Sums of squares for a spin-½ chain of period two with XXZ, XZ, X and Z terms

Each cell n ∈ ℤ has two spins ½, with Pauli matrices (Xₙ, Yₙ, Zₙ) and (X′ₙ, Y′ₙ, Z′ₙ), and

H = Σₙ [X′ₙXₙ₊₁Z′ₙ₊₁ + 0.5 X′ₙZₙ₊₁ − 1.5 X′ₙ − 0.5 Zₙ].

Bound the ground-state energy per cell, e, by writing H as a constant plus squares.

Bounds are rounded outwards (lower ones down, upper ones up), but values after ≈ are rounded to the nearest. Gaps come from the printed numbers, unless stated otherwise.

Term by term, e ≥ −3.5. Anticommuting terms do better: (X′₁X₂Z′₂ − 1.5X′₂)² = 3.25, which leaves −0.5Z₁ and 0.5X′₁Z₂, so e ≥ −0.5 − √3.25 − 0.5 ≥ −2.803.

A square A†A has a nonnegative mean, and a Pauli string's lies in [−1, 1]. Write ≃ for equality once summed over translates.
A = 3 − 3X′₂ + X′₂Z₃ + 2X′₁X₂Z′₂ has A†A = 23 − 18X′₂ − 6Z₃ + 6X′₂Z₃ + 12X′₁X₂Z′₂ ≃ 23 − 6Z₁ − 18X′₁ + 6X′₁Z₂ + 12X′₁X₂Z′₂.
The summand of H is then ≃ (1/12) A†A − 23/12, so e ≥ −23/12 ≈ −1.9167.

A better choice:
B = 4 + 3iX₁Y′₁ − 10iX₂Y′₂ + 8X₂Z′₂ + 3X′₂Z₃ + 2X′₁X₂Z′₂ has B†B = 202 + 32X′₁ − 160X′₂ + 64X₂Z′₂ + 24X′₂Z₃ − 40X′₁X′₂ + 16X′₁X₂Z′₂ + 60X₂Z′₂Z₃ − 60X₁Y′₁X₂Y′₂ − 12X₁Z′₁X₂Z′₂ ≃ 202 − 128X′₁ + 64X₁Z′₁ + 24X′₁Z₂ − 40X′₁X′₂ + 60X₁Z′₁Z₂ + 16X′₁X₂Z′₂ − 60X₁Y′₁X₂Y′₂ − 12X₁Z′₁X₂Z′₂.
C = 2 − 2X′₁ − X′₂ + iX₁Y′₁ + iX₂Y′₂ − 2X₂Z′₂ + X′₁X₂Z′₂ has C†C = 16 − 12X′₁ − 8X′₂ + 4X₁Z′₁ − 10X₂Z′₂ + 6X′₁X′₂ + 12X′₁X₂Z′₂ + 2X₁Y′₁X₂Y′₂ − 2X₁Z′₁X₂Z′₂ ≃ 16 − 20X′₁ − 6X₁Z′₁ + 6X′₁X′₂ + 12X′₁X₂Z′₂ + 2X₁Y′₁X₂Y′₂ − 2X₁Z′₁X₂Z′₂.
D = 4X′₁ − 3iX₁Y′₁ + 2X₁Z′₁ − 2iX₂Y′₂ + 4X₂Z′₂ has D†D = 49 − 12X′₁ − 16X′₂ + 24X₁Z′₁ + 32X′₁X₂Z′₂ + 12X₁Y′₁X₂Y′₂ + 16X₁Z′₁X₂Z′₂ ≃ 49 − 28X′₁ + 24X₁Z′₁ + 32X′₁X₂Z′₂ + 12X₁Y′₁X₂Y′₂ + 16X₁Z′₁X₂Z′₂.
E = 6 − 10X′₁ − 3Z₂ + 4iX₁Y′₁ − X₁Z′₁ + 4X′₁Z₂ − 5X₂Z′₂ + 3X′₁X₂Z′₂ has E†E = 212 − 182X′₁ − 116Z₂ + 68X₁Z′₁ + 108X′₁Z₂ − 120X₂Z′₂ − 26X₁Z′₁Z₂ + 136X′₁X₂Z′₂ − 14X₁Z′₁X₂Z′₂ ≃ 212 − 116Z₁ − 182X′₁ − 52X₁Z′₁ + 108X′₁Z₂ − 26X₁Z′₁Z₂ + 136X′₁X₂Z′₂ − 14X₁Z′₁X₂Z′₂.
The summand of H is then ≃ 0.00187 B†B + 0.0128 C†C + 0.0072 D†D + 0.00431 E†E − 1.84906 − 0.00004 Z₁ − 0.01862 X′₁ + 0.00844 X₁Z′₁ − 0.01036 X′₁Z₂ − 0.002 X′₁X′₂ − 0.00014 X₁Z′₁Z₂ − 0.00008 X′₁X₂Z′₂ + 0.0002 X₁Y′₁X₂Y′₂ − 0.00682 X₁Z′₁X₂Z′₂, so e ≥ −1.89576, after subtracting the sizes of the leftover strings.

Matrix-product states of bond dimension χ give e ≤ −1.8359 (χ = 2) and −1.83687 (χ = 4 to 32). From its unrounded means, the best has ⟨B†B⟩ = 2.9, ⟨C†C⟩ = 0.345, ⟨D†D⟩ = 1.63 and ⟨E†E⟩ = 4.47. With their weights these contribute 0.0054 + 0.0044 + 0.0117 + 0.0193 = 0.0408 to its excess of about 0.0589 over −1.89576, and the leftover strings the rest. The best product state found has −1.74550, which puts the correlation energy at about 0.09137. Gaps to −1.83687 below are fractions of that.

A semidefinite program finds the best squares built from all strings, of limited length, in a window of sites (ordered 1, 1′, 2, …), with leftover terms of H bounded by their size:

most factors | most sites spanned | window | strings | e ≥ | gap | time
1 | 1 | 4 | 13 | −2.584 | 818% | 0.02 s
1 | 1 | 12 | 37 | −2.584 | 818% | 0.02 s
2 | 2 | 4 | 40 | −1.894 | 63% | 0.03 s
2 | 2 | 10 | 112 | −1.857 | 22% | 0.07 s
2 | 3 | 6 | 100 | −1.853 | 18% | 0.06 s
3 | 3 | 4 | 112 | −1.892 | 60% | 0.06 s
3 | 3 | 6 | 208 | −1.8427 | 6.4% | 0.1 s
2 | 3 | 10 | 184 | −1.847 | 11% | 0.1 s
3 | 3 | 8 | 304 | −1.83757 | 0.77% | 0.3 s
3 | 3 | 12 | 496 | −1.83716 | 0.32% | 1 s
3 | 4 | 6 | 397 | −1.8427 | 6.4% | 0.4 s
4 | 4 | 6 | 640 | −1.8427 | 6.4% | 1 s
4 | 4 | 8 | 1024 | −1.83749 | 0.68% | 5 s

So −1.83716 ≤ e ≤ −1.83687. The lower bound comes from the row (3, 3, 12), by a separate certificate that is not printed. The row (3, 3, 8) falls from −1.83757 to −1.83774 when the squares may not use X′ₙ anywhere, −1.83765 without X′ₙXₙ₊₁Z′ₙ₊₁, −1.83762 without the identity, −1.83760 without X′ₙXₙ₊₁Y′ₙ₊₁ and −1.83759 without XₙZ′ₙ. Dropping XₙY′ₙ, Zₙ or XₙZ′ₙZₙ₊₁ alone widens its unrounded gap by under 3%. Other strings, which it uses no more than these, were not tested.

uncertified mean | best row's optimum | trial state
X′ₙXₙ₊₁Z′ₙ₊₁ | −0.513 | −0.512
X′ₙZₙ₊₁ | 0.650 | 0.652
X′ₙ | 0.825 | 0.826
Zₙ | 0.825 | 0.826
XₙZ′ₙ | −0.509 | −0.508
X′ₙX′ₙ₊₁ | 0.650 | 0.652
XₙZ′ₙZₙ₊₁ | −0.513 | −0.512
XₙY′ₙXₙ₊₁Y′ₙ₊₁ | 0.164 | 0.164
XₙZ′ₙXₙ₊₁Z′ₙ₊₁ | 0.145 | 0.147